Grand potential of free fermions on a three-dimensional net with coordination 3 and 5 at T = 1/2

The infinite net has sites A, B, C and D in each cell (r₁,r₂,r₃). The bonds are A–C, A–C(−1,0,0), A–C(0,0,−1), B–C, B–C(0,−1,0), B–D, B–D(−1,0,0), B–D(0,0,−1) and their translates, where a bare letter means cell 0. Spinless fermions hop with the one-particle matrix h, whose elements are −1 on every bond, at zero chemical potential. With Boltzmann's constant 1, bound W = −T ln 2 − Ω, where Ω is the grand potential per site.

Bounds are rounded outwards (lower ones down, upper ones up), and the gaps between them come from the printed numbers.

Over h's eigenvalues ε, Ω = ⟨ε⟩/2 − T⟨ln 2cosh(ε/2T)⟩. So W is the mean of g(x) = (1/2) ln cosh(√x) over the spectrum of x = h². As a sum of T ln(1 + x/ν²) over Matsubara frequencies ν, g has derivatives of alternating sign. The absolute entries of h map the site weights (2, 3, 3, 2) to (9, 12, 12, 9), at most 9/2 times as much, so x ≤ 81/4.

Summing the squares in a row of hᵏ gives the diagonal of h²ᵏ.
At A and D, h²: 3×1² = 3; h⁴: 3² + 12×1² = 21; h⁶: 3×7² + 9×2² + 18×1² = 201; h⁸: 21² + 6×13² + 6×10² + 6×4² + 2×3² + 18×2² + 24×1² = 2265.
At B and C, h²: 5×1² = 5; h⁴: 5² + 14×1² = 39; h⁶: 2×9² + 3×7² + 15×2² + 14×1² = 383; h⁸: 39² + 6×14² + 8×13² + 6×4² + 12×3² + 18×2² + 14×1² = 4339.

For k = 0, 1, …, the moments mₖ = ⟨xᵏ⟩ begin 1, 4, 30, 292, 3302, 41004, 541470, 7460940. The means of (81/4 − x)xᵏ begin 65/4, 51, 631/2, 2611, 51723/2, 288861.

A Gauss, Radau or Lobatto rule replaces the spectrum by a few weighted nodes with the same moments up to order K, fixing none, one or both ends of x's range as nodes. The others are the roots of a polynomial that is orthogonal under the weight which vanishes at those ends. The rule integrates a Hermite interpolant of g, whose remainder has one sign, so rules with a node at 0 give lower bounds and the others upper bounds.
K = 1: Lobatto gives (65/81) g(0) + (16/81) g(81/4), so W ≥ 0.375.
   Gauss gives g(4), so W ≤ 0.663.
K = 2: Radau gives (7/15) g(0) + (8/15) g(15/2), so W ≥ 0.546.
   Radau gives 0.9497 g(204/65) + (224/4449) g(81/4) ≈ 0.526 + 0.096, so W ≤ 0.622.
K = 3: Lobatto gives 0.3954 g(0) + 0.586193 g(631/102) + 0.018452 g(81/4) ≈ 0 + 0.52786 + 0.03512, so W ≥ 0.562.
   Gauss, from the roots of 7x² − 86x + 134, gives 0.7485 g((43 − √911)/7) + 0.2515 g((43 + √911)/7) ≈ 0.271 + 0.320, so W ≤ 0.591.
K = 4: Radau, from the roots of 67x² − 1112x + 3449, gives 0.2931 g(0) + 0.5772 g(4.129) + 0.1297 g(12.47) ≈ 0 + 0.391 + 0.184, so W ≥ 0.575.
   Radau, from the roots of 20207x² − 210706x + 268966, gives 0.6744 g(1.489) + 0.3181 g(8.938) + 0.007544 g(81/4) ≈ 0.206 + 0.366 + 0.014, so W ≤ 0.586.
K = 5: Lobatto, from the roots of 134483x² − 1980664x + 5367929, gives 0.2635 g(0) + 0.560213 g(3.58073) + 0.173074 g(11.1473) + 0.003196 g(81/4) ≈ 0 + 0.34218 + 0.22905 + 0.00608, so W ≥ 0.5773.
   Gauss, from the roots of 1011x³ − 21092x² + 105025x − 82552, gives 0.52833 g(0.96404) + 0.39484 g(6.1693) + 0.07683 g(13.73) ≈ 0.1110 + 0.3549 + 0.1157, so W ≤ 0.5816.

Gaps are relative to the last row's midpoint, W ≈ 0.580, and some odd K are skipped.
K | W ≥ | W ≤ | gap/W
6 | 0.5790 | 0.5809 | 0.33%
7 | 0.57943 | 0.58018 | 0.13%
8 | 0.57974 | 0.58006 | 0.055%
10 | 0.579861 | 0.579921 | 0.010%
12 | 0.579883 | 0.579895 | 0.0021%
14 | 0.5798875 | 0.5798898 | 0.00040%
These rules and 14 exact moments took 0.5 s. The high-temperature series begins 1 − 5/4 + 146/45 − 28067/2520 ≈ −8.143, with growing terms. At K = 8, knowing only x ≤ 81/2 gives W ≤ 0.58012, and having no ceiling W ≤ 0.58018, which multiply the gap by 1.2 and 1.4.

Now reverse the hopping's sign on the A–C(0,0,−1) bonds.
At A and D, h²: 3×1² = 3; h⁴: 3² + 12×1² = 21; h⁶: 3×7² + 5×2² + 18×1² = 185.
At B and C, h²: 5×1² = 5; h⁴: 5² + 14×1² = 39; h⁶: 2×9² + 3×7² + 7×2² + 14×1² = 351.
The moments become 1, 4, 30, 268, 2598, 26524, …, first differing at m₃. With the same K for both models, it takes K = 5 to prove that this raises Ω, by W ≤ 0.5738 against the old bound, W ≥ 0.5773.